Exactly solvable pieces for the spin-1/2 Heisenberg model on an eight-coordinated hexagonal net, J = (1, 1)

Spins 1/2 sit on an infinite eight-coordinated hexagonal net. Its 3D cell has six sites (A1 to A6), and A5(0,0,−1) is A5 shifted by (0,0,−1) cells. Each cell's 24 bonds form two symmetry classes:
class 1, J₁ = 1: A1–A5, A1–A5(0,0,−1), A1–A6(−1,0,0), A1–A6(−1,0,−1), A2–A4(0,−1,0), A2–A4(0,−1,−1), A2–A6, A2–A6(0,0,−1), A3–A4, A3–A4(0,0,−1), A3–A5(1,1,0), A3–A5(1,1,−1) (making one-dimensional strands)
class 2, J₂ = 1: A1–A2, A1–A2(0,1,0), A1–A3, A1–A3(−1,0,0), A2–A3, A2–A3(−1,−1,0), A4–A5, A4–A5(0,1,0), A4–A6, A4–A6(−1,0,0), A5–A6, A5–A6(−1,−1,0) (making sheets)
H = Σ J Sᵢ·Sⱼ counts each bond once, with ħ = 1. Bound the ground-state energy per site, e.

Decimal bounds are rounded outwards (lower ones down, upper ones up). Gaps and percentages come from the printed numbers.

Let cₖ be the mean of ⟨S·S⟩ over class k. The classes have 2 and 2 bonds per site, so e = 2c₁ + 2c₂. An operator inequality on a small piece, averaged over its symmetry copies, constrains c₁ and c₂ in any state. Minimizing e under such constraints gives a lower bound. A piece's sites are numbered as listed, and a sum of spins shares its letter with its quantum number.

Single bonds allow −3/4 ≤ c₁, c₂ ≤ 1/4, so e ≥ −3, with the optimum c = (−3/4, −3/4).

Stars.
(a) On the eight-arm star {A1, A2, A3, A5, A2(0,1,0), A3(−1,0,0), A5(0,0,−1), A6(−1,0,0), A6(−1,0,−1)}, K = S₂+…+S₉ and T = S₁+K give S₁·K = (1/2)T(T+1) − (1/2)K(K+1) − 3/8, with minimum −5/2 at (K, T) = (4, 7/2) (next −2 at (3, 5/2), then −3/2 at (2, 3/2)). Its bonds 1–4, 1–7, 1–8, 1–9 (class 1) and 1–2, 1–3, 1–5, 1–6 (class 2) give 4c₁ + 4c₂ ≥ −5/2, which the last optimum's −6 violates.
By (a), e = (1/2)(4c₁ + 4c₂) ≥ −5/4, now at c = (−3/8, −1/4).

Simplices.
(b) On the triangle {A1, A2, A3}, T = S₁+S₂+S₃ gives S₁·S₂ + S₁·S₃ + S₂·S₃ = (1/2)T(T+1) − 9/8, with minimum −3/4 at T = 1/2 (next 3/4 at 3/2). Its three bonds of class 2 give 3c₂ ≥ −3/4, which the last optimum's −3/4 just meets.
They gain nothing, as c = (−3/8, −1/4) still satisfies the one inequality kept for these pieces.

Complete multipartite pieces.
(c) On the complete bipartite graph of 2 + 4 sites {A1, A4, A3, A5, A2(0,1,0), A6(−1,0,0)}, K = S₁+S₂, L = S₃+S₄+S₅+S₆ and T = K+L give K·L = (1/2)T(T+1) − (1/2)L(L+1) − (1/2)K(K+1), with minimum −3 at (K, L, T) = (1, 2, 1) (next −2 at (1, 1, 0)). Its bonds 1–4, 1–6, 2–3, 2–5 (class 1) and 1–3, 1–5, 2–4, 2–6 (class 2) give 4c₁ + 4c₂ ≥ −3, which the last optimum's −5/2 satisfies.
They gain nothing, as c = (−3/8, −1/4) still satisfies all 3 inequalities kept for these pieces. The others are 4c₁ ≥ −2, from equal weights on the square {A1, A1(0,0,1), A5, A6(−1,0,0)} (opposite corners first); and 4c₁ + 2c₂ ≥ −5/2, from equal weights on the complete bipartite graph of 2 + 3 sites {A1, A2(−1,0,0), A3(−1,0,0), A6(−1,0,0), A6(−1,0,−1)}.

Pieces with weighted inner bonds.
(d) On the 9-site piece {A1, A5, A5(0,0,−1), A6(−1,0,0), A6(−1,0,−1), A2, A3, A2(0,1,0), A3(−1,0,0)}, K = S₆+S₇, L = S₈+S₉, M = S₂+S₃+S₄+S₅+K+L and T = S₁+M give 2S₁·M + S₈·S₉ + S₆·S₇ = T(T+1) − M(M+1) + (1/2)L(L+1) + (1/2)K(K+1) − 9/4, with minimum −9/2 at (K, L, M, T) = (0, 0, 2, 3/2), (0, 1, 3, 5/2) and (1, 1, 4, 7/2) (next −7/2), up to swapping like groups of sites. Its bonds 1–2, 1–3, 1–4, 1–5 (class 1) and 1–6, 1–7, 1–8, 1–9, 6–7, 8–9 (class 2), counted with their weights, give 8c₁ + 10c₂ ≥ −9/2, which the last optimum's −11/2 violates.
The new optimum also rests on a piece of an earlier kind.
(e) On the four-arm star {A1, A5, A5(0,0,−1), A6(−1,0,0), A6(−1,0,−1)}, K = S₂+S₃+S₄+S₅ and T = S₁+K give S₁·K = (1/2)T(T+1) − (1/2)K(K+1) − 3/8, with minimum −3/2 at (K, T) = (2, 3/2) (next −1 at (1, 1/2), then 0 at (0, 1/2)). Its four bonds of class 1 give 4c₁ ≥ −3/2, which the last optimum's −3/2 just meets.
By (e) and (d), e = (1/10)(4c₁) + (1/5)(8c₁ + 10c₂) ≥ −3/20 − 9/10 = −21/20, now at c = (−3/8, −3/20).

Trial states give upper bounds.
Point the spins in a plane, with A1 at 0°, A2 at 120°, A3 at 240°, A4 at 60°, A5 at 180°, A6 at 300°, and turn them by 120°, 120° and 0° per cell along the three axes. Then c₁ = (1/4)cos 180° and c₂ = (1/4)cos 120°, so e ≤ −3/4 = −0.75.
Put A3, A5 and A6 down and A1, A2 and A4 up, reversing with each step along the second axis. Then 12 of 12 and 8 of 12 bonds are antiparallel, so c = (−1/4, −1/12) and e ≤ −2/3 < −0.6666.
On each antiparallel bond, with i up and j down, now apply exp(−2iθ SˣᵢSʸⱼ), and write s = sin θ, u = cos θ. These gates commute, and a partner of spin S shortens a site's mean spin by u^(2S). Summing 2S over a site's partners gives m = 7 (A1, A3, A4, A6) and 6 (A2, A5). With g = uᵐ⁻¹, a gated bond's ⟨S·S⟩ is multiplied by gᵢgⱼ + s(gᵢ + gⱼ), and any other's by u^(2S) for each partner that its ends don't share:
  c₁ = −(1/6)u¹¹ − (1/12)u¹² − (1/6)su⁵ − (1/3)su⁶
  c₂ = −(1/12)u¹² − (1/12)su⁵ − (1/4)su⁶
At s = 0.19, c ≈ (−0.2886, −0.1238) and e ≤ −0.8248.

Each row keeps the pieces above it, except in the last column. Gaps run from the exact fractions above to the −0.8248 of the gated state, relative to its magnitude.
pieces added | inequalities kept for these pieces (the strongest for each left side) | e ≥ | gap | e ≥ from these and single bonds
single bonds | 4 | −3.0000 | 264% | −3.0000
stars | 7 | −1.2500 | 52% | −1.2500
simplices | 1 | −1.2500 | 52% | −2.0000
complete multipartite pieces | 3 | −1.2500 | 52% | −1.5000
pieces with weighted inner bonds | 8 | −1.0500 | 27% | −1.2000
The last column also rests on:
  for simplices, e = 2c₁ + (2/3)(3c₂) ≥ −3/2 − 1/2 = −2
  for complete multipartite pieces, e = (1/2)(4c₁ + 4c₂) ≥ −3/2
  for pieces with weighted inner bonds, e = (2/5)c₁ + (1/5)(8c₁ + 10c₂) ≥ −3/10 − 9/10 = −6/5
Of the inequalities kept in all rows together, twelve aren't printed above, as no bound in the table needs them.

So −1.0500 ≤ e ≤ −0.8248. The gated state leaves slack 0.3456 in (e) and 0.9532 in (d). Multiplied by 1/10 and 1/5, that is 15% and 85% of the gap of 0.2252. With e ≤ −0.8248, single bonds and the lettered inequalities force −0.375 ≤ c₁ ≤ −0.162; −0.250 ≤ c₂ ≤ −0.037.

Varying J₂ alone needs no new inequality. The bound is then a broken line:
J₂ | optimal c | e ≥
0 to 5/4 | (−3/8, −3/20) | −3/4 − (3/10)J₂
5/4 to 2 | (−1/4, −1/4) | −1/2 − (1/2)J₂